Temple and Schur bounds for Ni₂Cr₂ as a cubane

Sites 1, 2 are Ni²⁺ (s = 1); sites 3, 4 are Cr³⁺ (s = 3/2). H = Σ J Sᵢ·Sⱼ over 6 bonds (model values, cm⁻¹):
J = 12 on 1–3, 2–4
J = 10 on 2–3
J = 8 on 1–4
J = 6 on 3–4
J = −5 on 1–2
Bound E(S), the lowest energy of total spin S, and find the ground state's spin.

Bounds are rounded outwards (lower ones down, upper ones up), and the terms of Schur's sum are rounded up. Errors and differences come from the printed numbers.

With S(…) summing spins, H is H₀ = −5 S₁·S₂ + 6 S₃·S₄ + 10 S(1,2)·S(3,4) plus V = 2 S₁·S₃ − 2 S₁·S₄ + 2 S₂·S₄. If S(1,2) and S(3,4) have spins a and b, H₀ has Kambe's levels ε = −7.5 a(a+1) − 2 b(b+1) + 5 S(S+1) − 12.5. Piece by piece,
  2 S₁·S₃ ≥ −2×1×(3/2 + 1) = −5
  −2 S₁·S₄ ≥ −2×1×(3/2) = −3
  2 S₂·S₄ ≥ −2×1×(3/2 + 1) = −5
So V ≥ −5 − 3 − 5 = −13.

By Weyl, a sector's nth level is at least its nth ε − 13; ρ is this bound for n = 2. Its first Kambe state has ⟨H⟩ = η ≥ E, where each bond of V adds J × projection factors × the dot product of the groups it joins. V's squared elements w to other states follow from 6j symbols, and only nonzero ones are listed. Temple gives E ≥ η − Σw/(ρ − η) if η < ρ. The Schur complement gives E ≥ L if L < ρ and Σ w/(ε − 13 − L) ≤ η − L.

S = 1, 7 multiplets: (a, b) = (2, 3) at ε = −71.5, (2, 2) at −59.5, (2, 1) at −51.5, (1, 2) at −29.5, …
  η = −71.5 + 2×(1/2)×(1/2)×(−8) − 2×(1/2)×(1/2)×(−8) + 2×(1/2)×(1/2)×(−8) = −75.5, and ρ = −72.5.
  To (2, 2) at −59.5: w = (2 + 2 − 2)²×7/40 = 0.7
  To (1, 2) at −29.5: w = (2 + 2 + 2)²×21/40 = 18.9
  Temple: E ≥ −75.5 − 19.6/3 ≥ −82.034.
  Schur: L = −76.247 works, as 0.7/3.747 + 18.9/33.747 ≤ 0.1869 + 0.5601 = 0.747 ≤ 0.747.

S = 0, 3 multiplets: (a, b) = (2, 2) at ε = −69.5, (1, 1) at −31.5, (0, 0) at −12.5.
  η = −69.5 + 2×(1/2)×(1/2)×(−6) − 2×(1/2)×(1/2)×(−6) + 2×(1/2)×(1/2)×(−6) = −72.5, and ρ = −44.5.
  To (1, 1) at −31.5: w = (2 + 2 + 2)²×1 = 36
  Temple: E ≥ −72.5 − 36/28 ≥ −73.786.
  Schur: L = −73.732 works, as 36/29.232 ≤ 1.2316 ≤ 1.232.

Diagonalization certifies −75.9915 ≤ E(1) ≤ −75.9914. Errors from that upper end, relative to η − E ≈ −75.5 + 75.9914 = 0.4914, with Schur and Ritz keeping the lowest Kambe states exactly:
  Weyl: ≥ −84.5 (1732%)
  Temple: ≥ −82.034 (1230%)
  1 state: ≥ −76.247 (52%), ≤ −75.5 (100%)
  2 states: ≥ −76.130 (28%), ≤ −75.551 (90%)
  3 states: ≥ −76.129 (28%), ≤ −75.551 (90%)
  5 states: ≥ −75.9931 (0.35%), ≤ −75.9845 (1.4%)
  6 states: ≥ −75.9931 (0.35%), ≤ −75.9845 (1.4%)
With the true second level, about −62.85, in place of ρ, Temple's formula would give −75.5 − 19.6/12.65 ≈ −77.049, an error of 215%.

For other spins Weyl gives E(2) ≥ −64.5 from (2, 3), E(3) ≥ −34.5 from (2, 3), E(4) ≥ 5.5 from (2, 3), and no less for the rest. So S = 1 is lowest, by between −73.732 + 75.9914 = 2.2594 and −72.5 + 75.9915 = 3.4915 cm⁻¹.